A moment bootstrap for the spinless t–V model on the Shastry–Sutherland lattice at n = 1/2

Spinless fermions move on an infinite two-dimensional lattice with sites A, B, C and D in each cell. Each cell's bonds, with the far end's cell offset in brackets, are of two types:
  α (sides): A–B, A–C, B–D, C–D, B–A(1,0), D–C(1,0), C–A(0,1), D–B(0,1)
  β (dimers): A–D, B–C(1,−1)
Each site has five bonds.

  H = Σ_bonds [−t T_ij + V q_i q_j],

with T_ij = c†_i c_j + h.c. and q_i = n_i − ½. Here t = 1 and V = 2. There are n = 1/2 fermions per site, or 2 per cell, and e is the ground-state energy per site. Which families of operators raise the lower bound on e most?

Bounds on e are rounded outwards (lower ones down, upper ones up), and a tiny safety margin can shift even round values. Gaps and percentages come from the rounded bounds.

For any operators O_a, the matrix ⟨O_a† O_b⟩ is positive semidefinite. The expectation values (moments) of a ground state averaged over the symmetries of H obey this. So the least energy of all symmetric moments that do, and that have the given density, is a lower bound, which a sum of squares certifies. Sites are named by position, so B10 is site B of cell (1,0). The equation of motion
  [c(A11), H] = −[c(B01) + c(C10) + c(B11) + c(C11) + c(D11)] + 2 [q(B01) + q(C10) + q(B11) + q(C11) + q(D11)] c(A11)
suggests which O to try.

Positive density matrices on single bonds, kept throughout, give e ≥ −3.7501. At that optimum the amplitudes g = ⟨c†_i c_j⟩ around a site have Σg² = 5 × 0.500² ≈ 1.250, above Pauli's limit ⟨n⟩(1 − ⟨n⟩) = 0.500 × 0.500 ≈ 0.250. Operators are taken from windows: those of radius 0 to 2, counted in bonds, around the sites A00 B00 C00 D00 hold 4, 14 and 28 sites. Taking as O every c_i and c†_i in the largest window gives −2.2114. With windows of radius 0, 1 and 2 this bound is −2.3681, −2.2246 and −2.2114.

Upper bounds come from trial states. Uncorrelated sites, filled at random, have energy 0. A Hartree–Fock state (densities that differ by up to 0.66 on equivalent sites) gives e ≤ −1.1629. Separate strips holding 9/10 of the bonds, in matrix-product states of bond dimension 50, give e ≤ −1.1143. A gap is the distance from a lower bound to −1.1629, relative to the energy 1.1629 gained over the uncorrelated sites.

Each round now tries every remaining family and keeps the best. One-site operators fill the window of radius 2, and the others that of radius 1, which has 25 bonds. Here a pair i, j is a bond; a triple i, j, k is any three connected sites; l is two bonds from i. Adjoints are included. The 6-site ρ is the density matrix of the sites A00 B00 C00 D00 B01 C10. A ground state also has ⟨[H, O]⟩ = 0, which is tried for number-conserving O of low degree whose equation needs no new moments. Each entry is the rise of the rounded lower bound, in percent of the distance 1.0485 from −2.2114 to the upper bound, and 0 stands for anything under 0.05.
family | new moments at first | round 1 | round 2 | round 3
{n_i, c†_i c_j} | 189 | 77.4 | 0.4 | 0
c_i c_j | 49 | 53.4 | 0 | 0
q_i c_j | 299 | 86.5 | kept | kept
q_i q_j | 48 | 59.3 | 0 | 0
c_i c_j c_k | 386 | 59.3 | 0 | 0
c†_i c_l | 205 | 0 | 0 | 0
c_i c_l | 122 | 0 | 0 | 0
q_i c_l | 588 | 42.4 | 2.4 | kept
6-site ρ | 243 | 80.8 | 1.2 | 0.4
⟨[H, O]⟩ = 0 | 0 | no equations | 0 | 0
Most of what 6-site ρ offered in round 1 is also supplied by q_i c_j. Most of what {n_i, c†_i c_j} offered in round 1 is also supplied by q_i c_j.

In the ladder each row adds to those above it. The last columns are some uncertified means at one optimum. Sums and limits use their unrounded values.
added | moments | largest matrix | seconds for this solve alone | lower bound | gap | T_ij on α | q_i q_j on α | T_ij on β | q_i q_j on β | Σg² | Pauli's limit
bonds only | 5 | 2 | <0.1 | −3.7501 | 222% | 1.000 | −0.250 | 1.000 | −0.250 | 1.250 | 0.250
c_i | 36 | 28 | <0.1 | −2.2114 | 90% | 0.370 | −0.250 | 0.443 | −0.250 | 0.186 | 0.250
q_i c_j | 335 | 78 | 0.3 | −1.3046 | 12% | 0.353 | −0.111 | 0.309 | −0.001 | 0.148 | 0.250
q_i c_l | 1210 | 148 | 4 | −1.2791 | 10% | 0.346 | −0.103 | 0.328 | −0.009 | 0.147 | 0.250
6-site ρ | 1365 | 148 | 5 | −1.2752 | 9.7% | 0.350 | −0.101 | 0.328 | −0.005 | 0.149 | 0.250

From the bound −1.2752 after round 3, leaving out c_i costs 0.0764; q_i c_j costs 0.0524; q_i c_l costs 0.0164; 6-site ρ costs 0.0039.

The gap 0.1123 of the best bound splits among the terms of H by the difference of their uncertified means:
term | coefficient per site | mean in the bound | in the best trial state | part of the gap
T_ij on α bonds | −2 | 0.35014 | 0.32525 | 0.0498
q_i q_j on α bonds | 4 | −0.10147 | −0.13505 | −0.1343
T_ij on β bonds | −0.5 | 0.32796 | 0.14404 | 0.0920
q_i q_j on β bonds | 1 | −0.00500 | 0.09980 | 0.1048

Result: −1.2752 ≤ e ≤ −1.1629, a gap of 9.7%.